Heisenberg chain of three spins with a mode that reaches two spins

With Pauli matrices X, Y, Z, and no cut-off on the quanta, whose energy is the unit,
H = h + a†a + gV(a + a†), g = 1,
h = 0.25(X₁ + X₂ + X₃) + 0.25(X₁X₂ + Y₁Y₂ + Z₁Z₂ + X₂X₃ + Y₂Y₃ + Z₂Z₃),
V = Z₂ + Z₃.
Enclose the lowest energy E.

Bounds, which may include a small safety margin, are rounded outwards (lower ones down, upper ones up). Gaps come from the printed numbers.

h has the lowest level −1.250. With |A|² = A†A, dropping |a + gV|² leaves h − V² ≥ −4.210, where
V² = 2 + 2Z₂Z₃.
The bound ignores the commutators
C = [h, V] = −0.5i(Y₂ + Y₃) − 0.5i(X₁Y₂ − Y₁X₂),
D = [V, C] = −X₂ − X₃ − X₁X₂ − Y₁Y₂,
C†C = 1 + 0.5X₁ − 0.5(Z₁Z₂ − Y₂Y₃) + 0.5(X₁Y₂Y₃ − Y₁X₂Y₃).

Eigenstates have ⟨[H, Va]⟩ = ⟨(C − V)a − gV²⟩ = 0. Adding cg times this and its adjoint turns the square into |a + g(1 − c)V − gcC|², and leaves h − g²[(1 + c²)V² − c(1 − c)D + c²C†C]. Its lowest level, a lower bound on E for any c, is at least −4.195 at c = 0.02, −4.190 at 0.03, −4.183 at 0.05, −4.191 at 0.1 and −4.237 at 0.15 (near the best of eleven values tried, 8 ms in all). For c = 0.05 the operator is
h − 1.0025V² + 0.0475D − 0.0025C†C = −2.0075 + 0.24875X₁ + 0.2025(X₂ + X₃) + 0.2025(X₁X₂ + Y₁Y₂) + 0.25125Z₁Z₂ + 0.25X₂X₃ + 0.24875Y₂Y₃ − 1.755Z₂Z₃ − 0.00125(X₁Y₂Y₃ − Y₁X₂Y₃).

The adiabatic bound works with the coordinate q = (a + a†)/2 instead. The zero-point energy of an oscillator of frequency κ gives a†a ≥ (1 − κ²)q² − (1 − κ)/2, and what is left can be minimized at each q. The lowest level of h + 2qV is concave in q, so it lies above its chords, and its slope is at most 4 in size. At q = 0, ±0.4, …, ±2.4 it is at least −1.251, −1.906, −3.391, −4.96, −6.545, −8.136, −9.731. With κ = 0.05 the worst piece is −0.181 − 3.9775q + 0.9975q² − 0.475, at q ≈ 1.994, so E ≥ −4.622. A finer and wider grid gives −4.621 at κ = 0.05, and a coherent state at q = 2 gives E ≤ −4.135.

Ritz gives −1.888 with 1 quantum, −2.640 with 2, −3.527 with 4, −4.078 with 8 and −4.138408 with 16. From below, E ≥ x if every 8×8 pivot Fₙ = h + n − x − (n + 1)g²VFₙ₊₁⁻¹V is positive, where a completed square shows Fₙ ≥ n/2 for large n. With that and Ritz at 33 quanta, E is in [−4.1384186, −4.1384185] (30 ms). Relative to the shift from h's level (≈ 2.89) the gaps are 2.5% (square), 1.5% (commutator) and 17% (adiabatic).

uncertified means | h | V² | D | C†C
lowest level at c = 0 | −0.33 | 3.88 | 0.89 | 0.56
at c = 0.05 | −0.28 | 3.92 | 0.70 | 0.54
Ritz state, with ⟨a†a⟩ ≈ 4.0 | −0.18 | 3.98 | 0.29 | 1.05

As g varies, with the lower bounds on the left:
g | square | commutator (c) | adiabatic (κ) | E | coherent state
0.25 | −1.300 | −1.286 (0.25) | −1.326 (0.85) | [−1.273, −1.272] | −1.249
0.5 | −1.591 | −1.527 (0.2) | −1.695 (0.25) | [−1.439, −1.438] | −1.267
0.75 | −2.558 | −2.508 (0.1) | −2.886 (0.1) | [−2.426, −2.425] | −2.413
1 | −4.210 | −4.183 (0.05) | −4.621 (0.05) | [−4.139, −4.138] | −4.135
1.5 | −9.148 | −9.137 (0.03) | −9.616 (0.05) | [−9.119, −9.118] | −9.117
2 | −16.128 | −16.122 (0.02) | −16.612 (0) | [−16.112, −16.111] | −16.111